Randomly cut springs in a harmonic rectangular lattice: the zero-point energy

Atoms of mass 1 on the infinite rectangular lattice have one displacement x each. A site has 2 horizontal bonds and 2 vertical bonds. A bond costs ½K(x_i − x_j)², with K = 2 (horizontal) and 1 (vertical). Independently, with probability 1/2, each vertical bond is removed.
Bound the quantum ground-state energy per atom, e, with ħ = 1.

Bounds and ranges, including those in percent, are rounded outwards (lower ends down, upper ends up). Gaps and other percentages come from the printed bounds.

Let ξ = 1 or 0 be the factor on a vertical bond's stiffness, so that ξ_k = ⟨ξᵏ⟩ = 1/2 for every k ≥ 1. With D the force-constant matrix in mass-weighted coordinates, e = ½ tr √D per atom. This is 1.16810 to 1.16815 if every ξ = 1, and 0.90000 to 0.90048 if every ξ = 0. It is jointly concave in the ξ's and, as a trace norm, jointly convex in their square roots. By Jensen's inequality, the uniform crystal with ξ = 1/2 gives e ≤ 1.0546, and that with ξ = 1/4 = ⟨√ξ⟩² gives e ≥ 0.9874. Raising one ξ lowers D^(−1/2), and with it the slope of e in any other, so e is also concave in the probability. Two pure domains thus give e ≥ 1/2 × 1.16810 + 1/2 × 0.90000 ≥ 1.0340.

At most μ₀ = 1 mode per atom can have ω > 0. The moments μ_k = tr Dᵏ per atom are sums over closed walks on the springs. Staying on one has the weight K(1/m_i + 1/m_j), and stepping to another at the same atom ±K/m. Using one vertical bond j times brings a factor ξ_j:
μ₁ = 4 + 2ξ₁ = 5
μ₂ = 24 + 16ξ₁ + 4ξ₂ + 2ξ₁² = 69/2
μ₃ = 160 + 144ξ₁ + 48ξ₂ + 24ξ₁² + 8ξ₃ + 12ξ₁ξ₂ = 269
μ₄ = 1120 + 1280ξ₁ + 512ξ₂ + 352ξ₁² + 128ξ₃ + 192ξ₁ξ₂ + 16ξ₄ + 32ξ₁ξ₃ + 18ξ₂² + 4ξ₁²ξ₂ = 2237

Now 2e sums ω over the modes, and μ_k sums ω²ᵏ. By Hölder's inequality, e ≤ ½√(μ₀μ₁) ≤ 1.1181 and e ≥ ½√(μ₁³/μ₂) ≥ 0.9517. Polynomials that are nonnegative for ω ≥ 0 and have no odd power beyond ω, summed over the modes, do better:
(ω − 1.5)²(ω − 3)²(ω² + 9ω + 24.75) = ω⁶ − 27ω⁴ + 379.6875ω² − 820.125ω + 501.1875 ≥ 0, so 1640.25e ≤ 501.1875μ₀ + 379.6875μ₁ − 27μ₂ + μ₃, or e ≤ 1.0591.
ω(ω − 2)²(ω − 3)²(31ω³ + 310ω² + 1111ω + 1500) = 31ω⁸ − 842ω⁶ + 8623ω⁴ − 50004ω² + 54000ω ≥ 0, so 108000e ≥ 50004μ₁ − 8623μ₂ + 842μ₃ − 31μ₄, or e ≥ 1.0155.

Such polynomials with n double roots need the moments up to μ_2n, and the best roots are Gauss nodes. The moments are exact, from an expansion in the fluctuations of ξ with the listed number of terms.
n | μ_2n/μ_(2n−1) | terms | e ≥ | e ≤ | gap/upper bound | seconds from n − 1 to n
2 | 8.32 | 48 | 1.016 | 1.059 | 4.1% | 0.003
3 | 8.93 | 214 | 1.0331 | 1.0500 | 1.6% | 0.003
4 | 9.32 | 892 | 1.0391 | 1.0476 | 0.81% | 0.007
5 | 9.60 | 3572 | 1.0418 | 1.0466 | 0.46% | 0.02
6 | 9.81 | 13984 | 1.04314 | 1.04612 | 0.28% | 0.07
8 | 10.1 | 205489 | 1.04435 | 1.04573 | 0.13% | 1
10 | 10.3 | 2921240 | 1.04483 | 1.04558 | 0.072% | 21
In all, 1.04483 ≤ e ≤ 1.04558.

The random mixture lies 1.01% to 1.12% above two pure domains. At other probabilities, with n = 9:
probability | μ₁ | μ₂ | e ≥ | e ≤ | excess over domains
0.1 | 5.8 | 43.62 | 1.14408 | 1.14478 | 0.23% to 0.31%
0.25 | 5.5 | 40.125 | 1.10785 | 1.10864 | 0.60% to 0.69%
0.75 | 4.5 | 29.125 | 0.97644 | 0.97796 | 0.9% to 1.2%
0.9 | 4.2 | 26.02 | 0.93145 | 0.93379 | 0.4% to 0.8%